How low can the lattice energy of rigid-ion CsAgF₂ be, over all crystal structures?

Ions are modelled as classical hard spheres with central point charges: Cs⁺ of radius 1.7 Å, Ag⁺ of radius 1.15 Å and F⁻ of radius 1.35 Å. Two ions that don't overlap have the energy Z_i Z_j/r, with r in Å, so the unit is e²/(4πε₀ Å), about 14.4 eV. The radii only define a model, which needn't reproduce a real compound. Bound E₀, the infimum of the Ewald energy per formula unit over all periodic arrangements with the composition CsAgF₂, at any density and with any cell.

Bounds are rounded outwards (lower ones down, upper ones up), and the separate crystals' energies up. Gaps come from the printed bounds, as does the final percentage saved, which is rounded up.

Onsager spreads each charge over its ion's surface. By Newton's theorem no pair energy changes, and the total with the self-energies Z²/(2R) is a nonnegative field energy. So E₀ ≥ −(1/1.7 + 1/1.15 + 2/1.35)/2 ≈ −(0.5882 + 0.8696 + 1.4815)/2 ≥ −1.470. Shells of like sign may overlap, since that only lowers their repulsion. So the cations' shells can grow by δ if the anions' shrink by δ. The best δ solves 1/(1.7 + δ)² + 1/(1.15 + δ)² = 2/(1.35 − δ)², which puts it within 0.01 of zero.

The contact distances are Cs–Cs 3.4, Cs–Ag 2.85, Cs–F 3.05, Ag–Ag 2.3, Ag–F 2.5, F–F 2.7, and the radius ratios are 1.26 and 0.85. Each structure type (or its antitype) below has its free parameters tuned within a range and is shrunk until ions touch. Only the nearest shells are listed.
type | F around Cs | F around Ag | touching, to 0.5% | volume (Å³) | E, at most
α-NaFeO₂ (c/a = 5.25) | 6 at 3.05, 2 at 4.53 | 6 at 2.50, 6 at 4.55 | Cs–F, Ag–F | 83.0 | −1.2341
γ-LiFeO₂ (c/a = 1.83) | 6 at 3.05–3.06, 8 at 4.97 | 2 at 2.50, 4 at 3.05 | Cs–F, Ag–F | 103 | −1.1956
chalcopyrite (c/a = 1.5) | 4 at 3.05, 4 at 4.43 | 4 at 2.50, 4 at 4.76 | Cs–F, Ag–F | 122 | −1.1927
The first is R-3m (hexagonal axes) with a = 3.797 and c/a = 5.251, Cs at (0, 0, 0), Ag at (0, 0, 1/2), F at (0, 0, 0.227). Separate crystals, CsF (CsCl type, −0.5779) + AgF (CsCl type, −0.7050), give −1.2829, which is lower.
The α-NaFeO₂ type lies 0.2359 above the smearing bound. No shells overlap in it, so all of that is field energy.

More generally, replace each pair energy by a smooth h_ij(r) that is no larger beyond contact. If the matrix of Fourier transforms ĥ_ij(k) is positive semidefinite, the sum of h over all pairs and self-pairs is a sum of squares over k, so E₀ ≥ −[h_CsCs(0) + h_AgAg(0) + 2h_FF(0)]/2. A semidefinite program takes h_ij as a Gaussian-smoothed pair energy plus a polynomial in r² times a Gaussian, and interval arithmetic verifies it. Its dual is the relaxed optimum, a set of neighbour shells (uncertified, and counted only above 0.02 neighbours) that no crystal need have. Gaps are relative to the best lattice energy found.
method | F touching Cs | F touching Ag | h_CsCs(0), h_AgAg(0), h_FF(0) | lower bound | gap | seconds (per Gaussian width)
ionic radii | – | – | 0.588, 0.870, 0.741 | −1.470 | 15% | –
degree 3 | 6.47 | 10.4 | 0.545313, 0.791211, 0.680444 | −1.3488 | 5.1% | 1.5
degree 7 | 6.13 | 8.79 | 0.5274, 0.7731, 0.6661 | −1.3164 | 2.6% | 1.3
degree 15 | 6.09 | 8.58 | 0.5252, 0.7715, 0.6650 | −1.3134 | 2.4% | 2.9
degree 23 | 6.09 | 8.58 | 0.5252, 0.7713, 0.6650 | −1.3133 | 2.4% | 6.0
So −1.3133 ≤ E₀ ≤ −1.2829.

nearest shells | relaxed optimum | α-NaFeO₂ type
Cs around Cs | 6.72 at 5.90, 8.74 at 7.18 | 6 at 3.80, 6 at 6.58
Ag around Cs | 6.79 at 3.70, 5.67 at 5.27 | 6 at 3.98, 6 at 5.50
F around Cs | 6.09 at 3.05, 16.9 at 5.53 | 6 at 3.05, 2 at 4.53
Ag around Ag | 5.78 at 3.00, 11.5 at 4.65 | 6 at 3.80, 6 at 6.58
F around Ag | 8.58 at 2.50, 24.1 at 4.87 | 6 at 2.50, 6 at 4.55
F around F | 10.5 at 3.49, 11.1 at 5.09 | 3 at 3.26, 6 at 3.80
Without the hard cores between like charges, the gap grows by less than a hundredth of itself.

So forming CsAgF₂ from the separate crystals above can save at most 2.4% of their lattice energy.